Eleven strictly correlated electrons in an exponential dot

In the continuous plane, eleven electrons have a density ρ ∝ exp(−2r). Pairs at distance d repel with w = 1/d. V is the least mean repulsion of any plan, a joint distribution of the 11 positions with density ρ.

Bounds on V and on integrals are rounded outwards (lower ones down, upper ones up), and percentages come from the printed numbers. The tangent's constant term is rounded down.

For a closed-form bound, project each position stereographically to a unit vector X in three dimensions, with r = 0.64 on the equator. Then 1/d = cc′/|X − X′| for c² = 1.28/(0.4096 + r²). By its tangent in |X − X′|² near 1.5², 1/|X − X′| is at least 0.7037 + 0.2963 X·X′. The pair sums are squares of Σc and ΣcX less self-terms, and a mean square is at least the squared mean. With ∫ρc ≥ 11.88, ∫ρc² ≤ 14.55 and |∫ρcX| ≥ 0.51, this gives V ≥ ½[0.7037(11.88² − 14.55) + 0.2963(0.51² − 14.55)] ≥ 42.4.

Upper bounds. The mean number N(r) within r is 1, 2, … at r = 0.251, 0.387, 0.512, 0.637, 0.769, 0.914, 1.08, 1.29, 1.56, 2.00. Cut ρ into 2200 thin annuli of equal weight, deal them into 200 equally likely configurations, optimize each one's angles and rotate it at random. Placing electrons at N(r) = t, 1 + t, 2 + t, … for 0 < t < 1 gives V ≤ 46.5059, the zigzag t, 2 − t, 2 + t, 4 − t, 4 + t, … gives 46.3084, and annealing the deal gives 46.2452 (8 s).

Lower bounds. Suppose w ≥ g = u(r) + u(r′) + Σ_{l≤L} K_l(r, r′) cos lθ at all radii and mutual angles θ, where each kernel K_l is positive semidefinite. Summed over all pairs and self-pairs, its term is a sum of squared multipole moments, which average at least those of ρ (zero for l > 0). So V ≥ 10∫ρu + ½∬ρρK₀ − ½Σ∫ρK_l(r, r). A semidefinite program finds g in 20 radial splines, and interval arithmetic checks it everywhere, lowering it slightly where needed. Gaps to the best plan are relative to its repulsion:
L | unknowns | V ≥ | gap | time | g at r = r′ = 0.84
0 | 210 | 35.1865 | 24% | 4 s | 0.595
1 | 420 | 43.2586 | 6.5% | 7 s | 0.832 + 0.319 cos θ
2 | 630 | 45.4976 | 1.6% | 10 s | 0.964 + 0.504 cos θ + 0.135 cos 2θ
3 | 840 | 46.1138 | 0.28% | 10 s | 1.044 + 0.626 cos θ + 0.223 cos 2θ + 0.060 cos 3θ
4 | 1050 | 46.2272 | 0.039% | 17 s | 1.083 + 0.686 cos θ + 0.269 cos 2θ + 0.092 cos 3θ + 0.021 cos 4θ
6 | 1470 | 46.2287 | 0.036% | 21 s | 1.082 + 0.684 cos θ + 0.268 cos 2θ + 0.091 cos 3θ + 0.021 cos 4θ + 0.001 cos 5θ
Terms of g under 0.0005 in size are left out.

So 46.2287 ≤ V ≤ 46.2452. What follows is uncertified.

The bound's derivative approximates the Kantorovich potential v = δV/δρ; a trap −v would balance the repulsion. The last three columns are averages over the best plan, for an electron at r and for the count within r:
r | N(r) | ρ | v − v(3) | r² × outward force | distance to nearest neighbour | count's variance
0.1 | 0.19 | 5.7 | 11.1 | 0.03 | 0.49 | 0.16
0.19 | 0.62 | 4.8 | 10.7 | 0.19 | 0.48 | 0.24
0.35 | 1.71 | 3.5 | 9.73 | 0.89 | 0.49 | 0.38
0.48 | 2.74 | 2.7 | 8.76 | 1.75 | 0.53 | 0.25
0.62 | 3.87 | 2.0 | 7.72 | 2.81 | 0.59 | 0.47
0.76 | 4.94 | 1.5 | 6.73 | 3.92 | 0.65 | 0.66
0.92 | 6.04 | 1.1 | 5.70 | 5.12 | 0.73 | 0.04
1.1 | 7.10 | 0.78 | 4.69 | 6.23 | 0.82 | 0.63
1.3 | 8.06 | 0.52 | 3.76 | 7.19 | 0.93 | 0.49
1.7 | 9.38 | 0.23 | 2.34 | 8.43 | 1.2 | 0.31
2.3 | 10.38 | 0.070 | 0.969 | 9.31 | 1.6 | 0.29
3 | 10.81 | 0.017 | 0 | 9.65 | 2.3 | 0.15

How closely the rounded series for g follow w at r = r′ = 0.84:
θ | w | L = 1 | L = 2 | L = 4 | L = 6
15° | 4.560 | 1.140 | 1.568 | 2.054 | 2.050
30° | 2.300 | 1.108 | 1.468 | 1.801 | 1.797
45° | 1.555 | 1.058 | 1.320 | 1.482 | 1.480
60° | 1.190 | 0.992 | 1.149 | 1.189 | 1.189
75° | 0.978 | 0.915 | 0.978 | 0.973 | 0.974
90° | 0.842 | 0.832 | 0.829 | 0.835 | 0.835
105° | 0.750 | 0.749 | 0.717 | 0.748 | 0.747
120° | 0.687 | 0.673 | 0.645 | 0.687 | 0.686
150° | 0.616 | 0.556 | 0.595 | 0.613 | 0.614
180° | 0.595 | 0.513 | 0.595 | 0.595 | 0.595

Each program's dual is a relaxed pair distribution. In any plan 11 + 2⟨Σ_{i<j} cos lθ⟩ is a mean square, but these distributions need to keep it nonnegative only for l ≤ L:
l | L = 1 | L = 2 | L = 4 | L = 6 | plan
1 | 0.1 | 0.3 | 0.5 | 0.5 | 0.8
2 | −89 | 0.7 | 1.2 | 1.1 | 0.6
3 | 37 | −71 | 1.4 | 1.7 | 1.0
4 | 95 | 50 | 10 | 10 | 11
5 | −27 | 7 | −0.001 | 2.2 | 1.9
6 | −50 | 60 | 38 | 40 | 42

Some of the plan's configurations, as radii and angles from the outermost, with their repulsion before rounding:
1.9 at 0°, 1.7 at 81°, 1.5 at 284°, 1.3 at 152°, 1.2 at 217°, 0.68 at 37°, 0.63 at 331°, 0.56 at 105°, 0.48 at 261°, 0.44 at 180°, 0.072 at 22°: repulsion 46.9
2.3 at 0°, 1.6 at 85°, 1.6 at 277°, 1.1 at 150°, 1.1 at 212°, 0.74 at 33°, 0.73 at 329°, 0.52 at 99°, 0.50 at 263°, 0.35 at 180°, 0.13 at 3°: repulsion 46.6
2.4 at 0°, 1.9 at 97°, 1.4 at 284°, 1.1 at 163°, 0.99 at 223°, 0.83 at 43°, 0.73 at 340°, 0.60 at 107°, 0.41 at 274°, 0.33 at 181°, 0.17 at 31°: repulsion 46.3
2.9 at 0°, 1.9 at 103°, 1.4 at 284°, 1.1 at 165°, 0.93 at 225°, 0.89 at 45°, 0.79 at 342°, 0.59 at 107°, 0.40 at 280°, 0.29 at 183°, 0.20 at 29°: repulsion 45.9
2.7 at 0°, 2.2 at 115°, 1.2 at 293°, 1.1 at 177°, 0.95 at 55°, 0.87 at 235°, 0.76 at 352°, 0.67 at 117°, 0.34 at 290°, 0.29 at 185°, 0.24 at 49°: repulsion 45.8